A donor with mass ratio 5 in a magnetic field of 6, odd in z: a moment bootstrap for the energy, and which identities to add

An electron moves at distance r from a charge 1 fixed at the origin, and at distance ρ from the z axis. Its mass is 5 along z and 1 across, so throughout, the z terms of ∇² and of products of gradients are divided by 5. A magnetic field of strength 6 is parallel to z. In the symmetric gauge, and with spin left out, it adds 6²/8 times the squared distance from the axis. E is the lowest level with angular momentum 0 about the z axis that is odd in z. In the crystal's effective atomic units
  H = −∇²/2 + V, with V = 9ρ²/2 − 1/r.
A large variational calculation gives E ≈ 2.10221 (computed), and the continuum for this symmetry starts at 3. The task is to prove a lower bound without a basis set.

The configurations are 0 ≤ ρ ≤ r. The lowest state is unique and has no nodes beyond those that its symmetry forces, so it is χ times a function of r and ρ, where χ = z. As ∇²χ = 0, ∇²(χf) = χΔf, where Δf = ∇²f + 2∇χ·∇f/χ. Then
  |∇r|² = 1/5 + 4ρ²/(5r²), |∇ρ|² = 1, ∇r·∇ρ = ρ/r, Δr = 12/(5r) − 4ρ²/(5r³), Δρ = 1/ρ.

Let ψ be the lowest state, ⟨X⟩ the mean of X with weight |ψ|², and g = ∇ ln(ψ/χ). For any function f, ⟨f(H − E)⟩ = 0, which after integrating by parts reads
  ⟨f|g|²/2 + f(V − E) − Δf/4⟩ = 0.
For any vector field Y, integrating by parts gives
  ⟨Y·g + div Y/2⟩ = 0,
where div includes the weight |χ|², so that div(h∇v) = ∇h·∇v + hΔv. Here Y and ∇f must stay bounded near the charges, have no jumps, and grow at most like a power, so that no boundary term is left. The bootstrap keeps a few of these identities, forgets that they come from a wave function, and allows any probability distribution of the configuration and of g that satisfies them. The bound is the lowest energy of any allowed distribution. An identity that this distribution already satisfies can't improve it alone. One that it violates may not either, if other distributions tie with it. To prove a bound, add the identities with multipliers, so that f and Y become sums, and κ multiplies the virial theorem, ⟨|g|²/2 − V′/2⟩ = 0, where V′ is the derivative of V with respect to a dilation, which multiplies each term by its degree in length. Completing the square in g gives
  ⟨f(V − E) − κV′/2 − Δf/4 + div Y/2 − |Y|²/(2(f + κ))⟩ ≤ 0, provided that f ≥ 0 and f + κ ≥ 0.
So if the function in these brackets is nowhere negative with E₀ in place of E, then (E − E₀)⟨f⟩ ≥ 0, and E ≥ E₀. “Proved” means that this was verified rigorously for all configurations by Bernstein subdivision. Proved bounds are rounded down, and the gaps and their percentages come from the bounds and E as printed. Limits are for ε → 0⁺, and a vanishing probability can still add to a mean that is large there. The distributions are rounded, so they meet even the kept identities only to within about 3% of their terms.

Each round scans a list of 17 simple identities for single additions, taking each f with its matching Y. It also looks for groups, by adding all the identities up to some degree and, if they gain, dropping the least useful in turn. It sets aside additions that gain too little, are numerically doubtful, or would bring more than 6 new identities or 17 in all. Of the rest it keeps the one with the largest estimate of ln(old gap/new gap)/(n + 1), even if another has a better bound. Here n is the number of identities added, and the gap is to the computed E. Any other additions shown are picked afterwards, and only if their bounds are worse and don't nearly tie. The tests on the distributions also come afterwards, and play no part in the choice.

Start with (1) and (2):
  (1) f = 1: ⟨|g|²⟩/2 + 9⟨ρ²⟩/2 − ⟨1/r⟩ − E = 0.
  (2) Y = ∇r: ⟨∇r·g⟩ + 6⟨1/r⟩/5 − 2⟨ρ²/r³⟩/5 = 0.
With f = 1 and Y = 1.4∇r, E ≥ −0.3 is proved, which leaves a gap of 2.4 to the computed E.

Round 1. Some of the candidate identities:
  (3) f = r: ⟨r|g|²⟩/2 − 3⟨1/r⟩/5 + ⟨ρ²/r³⟩/5 − 1 + 9⟨rρ²⟩/2 − E⟨r⟩ = 0.
  (4) Y = r∇r: ⟨r∇r·g⟩ + 13/10 = 0.
  (5) f = r²: ⟨r²|g|²⟩/2 − 13/10 − ⟨r⟩ + 9⟨r²ρ²⟩/2 − E⟨r²⟩ = 0.
  (6) Y = r²∇r: ⟨r²∇r·g⟩ + 7⟨r⟩/5 + 2⟨ρ²/r⟩/5 = 0.
  (7) The virial theorem, from ⟨[H, G]⟩ = 0 for the generator G of dilations: ⟨|g|²⟩/2 − ⟨1/r⟩/2 − 9⟨ρ²⟩/2 = 0.
  (8) Y = ρ∇ρ: ⟨ρ∇ρ·g⟩ + 1 = 0.
Adding identities to those kept so far would give (computed):
  (3) and (4): E ≥ −0.07
  (5) and (6): E ≥ −0.07
  (7): no gain (meaning under about 1% of what is left to gain)
  (8): E ≥ 0.60
Keep (8). With f = 1 and Y = 1.25∇r + 2ρ∇ρ, E ≥ 0.59 is proved, which leaves a gap of 1.5.
The allowed distribution with the lowest energy is about this one (computed), which no wave function has:
  probability 1 at r = 0.46, ρ = 0.46 (perpendicular to the axis), with g = −1.25∇r − 0.92∇ρ
  probability 0.54ε at r = ε, ρ = ε (at the origin, perpendicular to the axis), with g = −1.25∇r

Round 2. Some of the candidate identities, tested on this distribution with E = 0.59:
  (9) f = ρ²: ⟨ρ²|g|²⟩/2 − 1 − ⟨ρ²/r⟩ + 9⟨ρ⁴⟩/2 − E⟨ρ²⟩ = 0.
    Here the left side is 0.50 − 1.00 − 0.46 + 0.20 − 0.12 ≈ −0.88.
  (10) Y = ρ²∇r: ⟨ρ²∇r·g⟩ + 11⟨ρ²/r⟩/5 − 2⟨ρ⁴/r³⟩/5 = 0.
    Here the left side is −0.46 + 1.01 − 0.18 ≈ 0.37.
  (3) as above.
    Here the left side is 1.08 − 1.63 + 0.54 − 1.00 + 0.44 − 0.27 ≈ −0.84.
  (4) as above.
    Here the left side is −1.00 + 1.30 ≈ 0.30.
  (5) as above.
    Here the left side is 0.50 − 1.30 − 0.46 + 0.20 − 0.12 ≈ −1.18.
  (6) as above.
    Here the left side is −0.459 + 0.644 + 0.184 ≈ 0.369.
  (7) as above.
    Here the left side is 2.35 − 1.36 − 0.95 ≈ 0.04.
Adding identities to those kept so far would give (computed):
  (9) and (10): E ≥ 0.98
  (3) and (4): no gain
  (5) and (6): no gain
  (7): no gain
Keep (9) and (10). Leaving one of them out would give, for example (computed):
  (9) alone: no gain
With f = 1 + 0.3ρ² and Y = (1.38 + 2ρ²)∇r + 1.5ρ∇ρ, E ≥ 0.95 is proved, which leaves a gap of 1.2.
One more round was tried, but did not end in a better proved bound.

With 5 identities, the gap is 48% of the first one.